Relaxation rate of a facilitated spin chain with a softened constraint

In equilibrium the sites of an infinite chain independently hold 0 or 1, with probabilities 1/2 and 1/2. Site i is redrawn at rate 1 if all of {i − 1, i + 2, i + 3} are 1, and at rate 1/20 otherwise. Bound the generator's gap Δ.

All bounds are rounded outwards (lower ones down, upper ones up). The percentage width comes from the printed bounds.

Minus the generator is H = Σhᵢ, where hᵢ = g(1 − average over site i), and the rate g depends on the context, which is written with a dot for that site. Comparison with independent sites gives Δ ≥ 1/20.

On 2 free sites (in parentheses) between fixed ones, the nonzero blocks of H are
0(00,01,10,11)000 (and 10 more with this spectrum): [[2,−1,−1,0], [−1,2,0,−1], [−1,0,2,−1], [0,−1,−1,2]]/40, eigenvalues 0, 1/20 (×2), 1/10
0(00,01,10,11)011 (and 2 more with this spectrum): [[2,−1,−1,0], [−1,2,0,−1], [−1,0,21,−20], [0,−1,−20,21]]/40, characteristic polynomial x(20x − 1)(800x² − 880x + 61), eigenvalues 0, 1/20, (22 − √362)/40, (22 + √362)/40
1(00,01,10,11)110: [[21,−1,−20,0], [−1,21,0,−20], [−20,0,21,−1], [0,−20,−1,21]]/40, eigenvalues 0, 1/20, 1, 21/20
1(00,01,10,11)111: [[21,−1,−20,0], [−1,21,0,−20], [−20,0,40,−20], [0,−20,−20,40]]/40, characteristic polynomial x(x − 1)(40x² − 82x + 23), eigenvalues 0, (41 − √761)/40, 1, (41 + √761)/40

On 3 free sites, the slowest blocks of H are
0(000,001,010,011,100,101,110,111)000 (and 7 more with this spectrum): [[3,−1,−1,0,−1,0,0,0], [−1,3,0,−1,0,−1,0,0], [−1,0,3,−1,0,0,−1,0], [0,−1,−1,3,0,0,0,−1], [−1,0,0,0,3,−1,−1,0], [0,−1,0,0,−1,3,0,−1], [0,0,−1,0,−1,0,3,−1], [0,0,0,−1,0,−1,−1,3]]/40, eigenvalues 0, 1/20 (×3), 1/10 (×3), 3/20
0(000,001,010,011,100,101,110,111)011 (and 4 more with this spectrum): [[3,−1,−1,0,−1,0,0,0], [−1,3,0,−1,0,−1,0,0], [−1,0,22,−20,0,0,−1,0], [0,−1,−20,22,0,0,0,−1], [−1,0,0,0,3,−1,−1,0], [0,−1,0,0,−1,3,0,−1], [0,0,−1,0,−1,0,22,−20], [0,0,0,−1,0,−1,−20,22]]/40, characteristic polynomial x(20x − 1)²(10x − 1)(800x² − 880x + 61)(800x² − 960x + 107), eigenvalues 0, 1/20 (×2), (22 − √362)/40, 1/10, (24 − √362)/40, …

Upper bounds. A test function Σₓe^(ikx)uₓ gives Δ ≤ f/S, its Dirichlet form over its variance, per site. Below, [w] is 1 where the string w occurs and 0 elsewhere. For u = [000] at k = 0, f sums probability × rate × |change|² over one direction of each move that contributes: 00(1→0)00 1/32 × 1/40 × 9; 00(1→0)01 1/32 × 1/40 × 4; 00(1→0)1 1/16 × 1/40 × 1; 10(1→0)00 1/32 × 1/40 × 4; 10(1→0)01 1/32 × 1/40 × 1; 1(1→0)00 1/16 × 1/40 × 1. S is the Fourier sum of the covariances at all distances. The best few distinct bounds from each length of string, with k the best multiple of π/2 or π/3 for each u:
u | mean | covariance at distance 0, 1, … | k | S | f | Δ ≤
[0] | 1/2 | 1/4 | 0 | 1/4 | 27/640 | 27/160
[00] | 1/4 | 3/16, 1/16 | 0 | 5/16 | 43/1280 | 43/400
[10] | 1/4 | 3/16, −1/16 | π | 5/16 | 119/1280 | 119/400
[000] | 1/8 | 7/64, 3/64, 1/64 | 0 | 15/64 | 11/640 | 11/150
[010] | 1/8 | 7/64, −1/64, 1/64 | π | 11/64 | 33/1280 | 3/20
[0000] | 1/16 | 15/256, 7/256, 3/256, 1/256 | 0 | 37/256 | 33/2560 | 33/370
[00000] | 1/32 | 31/1024, 15/1024, 7/1024, 3/1024, … | 0 | 83/1024 | 89/10240 | 89/830
[000001] | 1/64 | 63/4096, −1/4096, −1/4096, −1/4096, … | 0 | 53/4096 | 13/8192 | 13/106
Optimizing u on 2, 3, 7, 9 sites (2, 4, 64, 256 parameters, 0.4 s) gives Δ ≤ 0.1075, 0.0699, 0.0632, 0.0627 at k = 0.

Lower bounds. Let εₘ be the least nonzero level of m consecutive terms with the worst fixed boundary. Terms more than 3 apart commute, so their products are ≥ 0, and ‖h‖ ≤ 1. Squaring the block and adding its translates, as Knabe did, then gives Δ ≥ (mεₘ − 3²)/(m − 3), which no length below makes positive. More flexibly, a semidefinite program makes Σᵢⱼhᵢhⱼ/(m − |i − j|) − γΣhᵢ/m + Y⊗1 − 1⊗Y ≥ 0 on the block, where Y acts on the excited states of m − 1 terms, within each class of strings that they connect. Over all translates Y cancels and only distant products are missing, so H² ≥ γH and Δ ≥ γ.
m | largest matrix | εₘ ≥ | that boundary | unknowns in Y | γ | seconds
4 | 16 | 1/20 | 0…000 | 448 | fails (≈ −0.22) | 0.1
5 | 32 | 1/20 | 0…000 | 1920 | fails (≈ −0.080) | 2
6 | 64 | 1/20 | 0…000 | 7936 | 0.00850 | 73
7 | 128 | 0.049999 | 0…000 | – | not run | 0.1
8 | 256 | 0.049999 | 0…000 | – | not run | 0.6

What mattered at m = 6. Each version of that inequality is limited by a worst block state (uncertified), whose products at distance 0, 1, … add up to about the best γ, in units of its energy. With Y = 0 it has 1, 18, 52, 3, 11, 15% of its energy on successive terms, whereas Y forces equal shares.
version | % of its energy in the leading contexts | products by distance | γ
Y = 0 | 1·111: 47, 1·011: 15, 1·100: 7, 1·110: 5, the rest: 26 | 0.640, 0.021, −0.215, −0.634, 0.028, 0.003 | none
no products beyond distance 3 | 1·111: 23, 1·011: 19, 1·100: 9, 1·010: 8, the rest: 41 | 0.457, −0.061, −0.032, −0.431 | none
full | 1·011: 20, 1·111: 16, 1·100: 10, 1·010: 9, the rest: 45 | 0.3935, −0.0152, −0.0187, −0.3881, 0.0185, 0.0186 | 0.00850

So 1/20 ≤ Δ ≤ 0.0627, a width of 20% of the upper bound.